Anticommutation bounds for the Ising–Dzyaloshinskii–Moriya model on a 7-site fragment of the body-centred cubic lattice

With Pauli matrices X, Y, Z on 7 sites, H is the sum of
−2ZᵢZⱼ + XᵢYⱼ − YᵢXⱼ on i–j = 1–3, 1–4, 1–5, 1–6, 2–5, 2–6, 3–7, 4–7, 5–7, 6–7
Bound its lowest eigenvalue E₀.

Bounds, including those on the stars' eigenvalues, are rounded outwards (lower ones down, upper ones up). Percentages come from the printed bounds.

The 30 terms alone give E₀ ≥ −10×2 − 20×1 = −40. If strings P anticommute in pairs, (Σ cP)² = Σ c². Split H into such groups, and add up their minima:
  −2Z₁Z₃ − Y₁X₄ + X₁Y₆ ≥ −√6
  X₁Y₃ − 2Z₁Z₄ − Y₁X₅ ≥ −√6
  −Y₁X₃ + X₁Y₄ − 2Z₁Z₆ ≥ −√6
  −2Z₁Z₅ + X₂Y₅ + X₅Y₇ ≥ −√6
  X₁Y₅ − Y₂X₅ − 2Z₅Z₇ ≥ −√6
  −Y₁X₆ − 2Z₂Z₆ − Y₆X₇ ≥ −√6
  −2Z₂Z₅ − Y₂X₆ ≥ −√5
  X₂Y₆ ≥ −1
  −2Z₃Z₇ + X₄Y₇ − Y₅X₇ ≥ −√6
  X₃Y₇ − Y₄X₇ − 2Z₆Z₇ ≥ −√6
  −Y₃X₇ − 2Z₄Z₇ + X₆Y₇ ≥ −√6
So E₀ ≥ −9×√6 − √5 − 1 ≥ −25.282.

Halving some terms between two groups does better:
  −2Z₁Z₃ − Y₁X₄ + X₁Y₅ ≥ −√6
  X₁Y₃ − 2Z₁Z₄ − Y₁X₆ ≥ −√6
  −0.5Y₁X₃ + 0.5X₁Y₄ − Z₁Z₅ ≥ −√1.5
  −0.5Y₁X₃ + 0.5X₁Y₄ − Z₁Z₆ ≥ −√1.5
  −Z₁Z₅ − Y₂X₅ − 0.5Y₅X₇ ≥ −1.5
  −Y₁X₅ + X₂Y₅ − 2Z₅Z₇ ≥ −√6
  −Z₁Z₆ − Y₂X₆ − 0.5Y₆X₇ ≥ −1.5
  X₁Y₆ − 2Z₂Z₆ + X₆Y₇ ≥ −√6
  −2Z₂Z₅ + X₂Y₆ ≥ −√5
  −2Z₃Z₇ − Y₄X₇ + X₅Y₇ ≥ −√6
  0.5X₃Y₇ − Z₄Z₇ − 0.5Y₅X₇ ≥ −√1.5
  0.5X₃Y₇ − Z₄Z₇ − 0.5Y₆X₇ ≥ −√1.5
  −Y₃X₇ + X₄Y₇ − 2Z₆Z₇ ≥ −√6
So E₀ ≥ −6×√6 − 4×√1.5 − 2×1.5 − √5 ≥ −24.832.

Or split H into stars, each with half of each of one site's bonds. Their lowest eigenvalues are at least −4.001 for {1,7}, −2.001 for {2,3,4} and −3.001 for {5,6}, so E₀ ≥ −20.007.

From above, take a stabilizer state with Z₁Z₃ = Z₁Z₄ = Z₁Z₅ = Z₁Z₆ = Z₂Z₅ = Z₃Z₇ = +1. Then Z₂Z₆ = Z₁Z₅·Z₁Z₆·Z₂Z₅ = +1, Z₄Z₇ = Z₁Z₃·Z₁Z₄·Z₃Z₇ = +1, Z₅Z₇ = Z₁Z₃·Z₁Z₅·Z₃Z₇ = +1 and Z₆Z₇ = Z₁Z₃·Z₁Z₆·Z₃Z₇ = +1. The other 20 terms average 0, as each anticommutes with one of these (X₁Y₃ with Z₁Z₄, Y₁X₃ with Z₁Z₄, X₁Y₄ with Z₁Z₃, Y₁X₄ with Z₁Z₃, X₁Y₅ with Z₁Z₃, Y₁X₅ with Z₁Z₃, X₁Y₆ with Z₁Z₃, Y₁X₆ with Z₁Z₃, …). So E₀ ≤ −10×2 = −20.

Diagonalization certifies −20.00001 ≤ E₀ ≤ −19.99999. Relative to that upper bound, the groups are 24% off, the stars 0.035% and the stabilizer state <0.001%. A moment bound minimizes ⟨H⟩ requiring only ⟨O†O⟩ ≥ 0, for O in the span of 1 and:
  the 21 single Paulis (36 moments after symmetry): no gain over −40
  the 30 terms, knowing only which anticommute (Lovász): E₀ ≥ −24.551, 23% off
  the terms, with their true products (102 moments): E₀ ≥ −20.00001, <0.001% off
  + all strings on a site or bond (159 moments): E₀ ≥ −20.00001, <0.001% off
  + products of touching terms (468 moments, 0.7 s): E₀ ≥ −20.00001, <0.001% off
  + products of any two terms (753 moments, 12 s): E₀ ≥ −20.00001, <0.001% off

Uncertified means of each type of term:
term | Lovász | last relaxation | a ground state
ZZ | 0.815 | 1.000 | 1.000
XY | −0.412 | 0.000 | 0.000
YX | 0.412 | 0.000 | 0.000